Matching powers in a factorization for a sextic potential in three dimensions

(a) A particle in three dimensions has H = −∇² + V with V = 4r⁶ + 4r⁴ − 8r² (ħ²/2m = 1). E₀ is its lowest energy. Choose the factorization so as to cancel as much of V as possible. Does it give E₀ exactly?
(b) A particle in three dimensions has H = −∇² + V with V = 4r⁶ + 4r⁴ − 12r² (ħ²/2m = 1). E₀ is its lowest energy with angular momentum ℓ = 1. The rest is as in (a).

Bounds are rounded outwards (lower ones down, upper ones up). Gaps and percentages come from the rounded numbers as printed.

(a) The ground state has no node, so work among radial states. Here ∇²ψ = ψ″ + 2ψ′/r, with weight r².

For real W(r), integrating ‖ψ′ + Wψ‖² by parts gives H = A†A + U, with A = d/dr + W and U = V + div W − W², where div W = W′ + 2W/r (it is enough to treat ψ that vanish near r = 0). As A†A ≥ 0, E₀ ≥ inf U, and a number lies under U if the difference can be written with no negative term. Take W = ar³ + br, and cancel the coefficients in U of
  r⁶: 4 − a² = 0, take a = 2
  r⁴: 4 − 2ab = 4 − 4b = 0, so b = 1

With W = 2r³ + r,
  div W = 10r² + 3 and W² = 4r⁶ + 4r⁴ + r²
  U = r² + 3
  U − 3 = r² ≥ 0
so E₀ ≥ 3, though not with equality, as U isn't constant.

It pays to cancel less. For W = 19r³/10 + 47r/40,
  div W = 19r²/2 + 141/40 and W² = 361r⁶/100 + 893r⁴/200 + 2209r²/1600
  U = 39r⁶/100 − 93r⁴/200 + 191r²/1600 + 141/40
  U − 7/2 = 39r⁶/100 − 93r⁴/200 + 191r²/1600 + 1/40 = (39/100)r²(r² − 3/4)² + (1/10)(r² − 1/2)² + r⁴/50 ≥ 0
so E₀ ≥ 7/2 = 3.5.

Upper bound. The mean energy of any trial state is at least E₀. The state ψ = e^(−ar²/2) has ⟨rⁿ⁺²⟩/⟨rⁿ⟩ = (n + 3)/(2a), and kinetic energy 3a/2. So ⟨H⟩ = 3a/2 + 105/(2a³) + 15/a² − 12/a, which has a minimum near a = 3.08, and a = 3 gives E₀ ≤ 9/2 + 35/18 + 5/3 − 4 = 37/9 < 4.112.

A more flexible state does better. Take ψ = (1 + 2r²)φ with φ = e^(−9r²/4), so that ψ′/φ = −9r³ − r/2. Averaging over the normalized φ², ⟨rⁿ⁺²⟩/⟨rⁿ⟩ = (n + 3)/9, so ⟨r²⟩ = 1/3, ⟨r⁴⟩ = 5/27, ⟨r⁶⟩ = 35/243, ⟨r⁸⟩ = 35/243 and ⟨r¹⁰⟩ = 385/2187. Then
  norm = ⟨4r⁴ + 4r² + 1⟩ = 20/27 + 4/3 + 1 = 83/27
  kinetic = ⟨81r⁶ + 9r⁴ + r²/4⟩ = 35/3 + 5/3 + 1/12 = 161/12
  potential = ⟨16r¹⁰ + 32r⁸ − 12r⁶ − 28r⁴ − 8r²⟩ = 6160/2187 + 1120/243 − 140/81 − 140/27 − 8/3 = −4712/2187
and E₀ ≤ (161/12 − 4712/2187)/(83/27) = 1187/324 < 3.664.

So 3.500 ≤ E₀ ≤ 3.664, a gap of 2.7% of the zero-point energy (6.08). Numerically (uncertified) E₀ ≈ 3.5595. On the same scale the lower bounds 3.000 and 3.500 miss it by 9.2% and 0.98%, and the upper bounds 4.112 and 3.664 by 9.1% and 1.7%.

(b) Writing ψ = rYf(r), with Y a spherical harmonic, makes f a radial function in 5 dimensions, with ∇²f = f″ + 4f′/r and weight r⁴.

For real W(r), integrating ‖f′ + Wf‖² by parts gives H = A†A + U, with A = d/dr + W and U = V + div W − W², where div W = W′ + 4W/r (it is enough to treat f that vanish near r = 0). Take W = ar³ + br, and cancel the coefficients in U of
  r⁶: 4 − a² = 0, take a = 2
  r⁴: 4 − 2ab = 4 − 4b = 0, so b = 1

With W = 2r³ + r,
  div W = 14r² + 5 and W² = 4r⁶ + 4r⁴ + r²
  U = r² + 5
  U − 5 = r² ≥ 0
so E₀ ≥ 5, though not with equality, as U isn't constant.

It pays to cancel less. For W = 97r³/50 + 29r/25,
  div W = 679r²/50 + 29/5 and W² = 9409r⁶/2500 + 2813r⁴/625 + 841r²/625
  U = 591r⁶/2500 − 313r⁴/625 + 293r²/1250 + 29/5
  U − 23/4 = (591/2500)r²(r² − 6/5)² + (208/3125)(r² − 4/5)² + 3r²/6250 + 2313/312500 ≥ 0
so E₀ ≥ 23/4 = 5.75.

Upper bound. The state f = e^(−ar²/2) has ⟨rⁿ⁺²⟩/⟨rⁿ⟩ = (n + 5)/(2a), and kinetic energy 5a/2. So ⟨H⟩ = 5a/2 + 315/(2a³) + 35/a² − 30/a, which has a minimum near a = 3.46, and a = 4 gives E₀ ≤ 10 + 315/128 + 35/16 − 15/2 = 915/128 < 7.149.

A more flexible state does better. Take f = (1 + 5r²)φ with φ = e^(−5r²/2), so that f′/φ = 5r − 25r³. Averaging over the normalized φ², ⟨rⁿ⁺²⟩/⟨rⁿ⟩ = (n + 5)/10, so ⟨r²⟩ = 1/2, ⟨r⁴⟩ = 7/20, ⟨r⁶⟩ = 63/200, ⟨r⁸⟩ = 693/2000 and ⟨r¹⁰⟩ = 9009/20000. Then
  norm = ⟨25r⁴ + 10r² + 1⟩ = 35/4 + 5 + 1 = 59/4
  kinetic = ⟨625r⁶ − 250r⁴ + 25r²⟩ = 1575/8 − 175/2 + 25/2 = 975/8
  potential = ⟨100r¹⁰ + 140r⁸ − 256r⁶ − 116r⁴ − 12r²⟩ = 9009/200 + 4851/100 − 2016/25 − 203/5 − 6 = −6737/200
and E₀ ≤ (975/8 − 6737/200)/(59/4) = 8819/1475 < 5.979.

So 5.750 ≤ E₀ ≤ 5.979, a gap of 2.1% of the height above the bottom of the well (10.9). Numerically (uncertified) E₀ ≈ 5.8102. On the same scale the lower bounds 5.000 and 5.750 miss it by 7.4% and 0.55%, and the upper bounds 7.149 and 5.979 by 12% and 1.5%.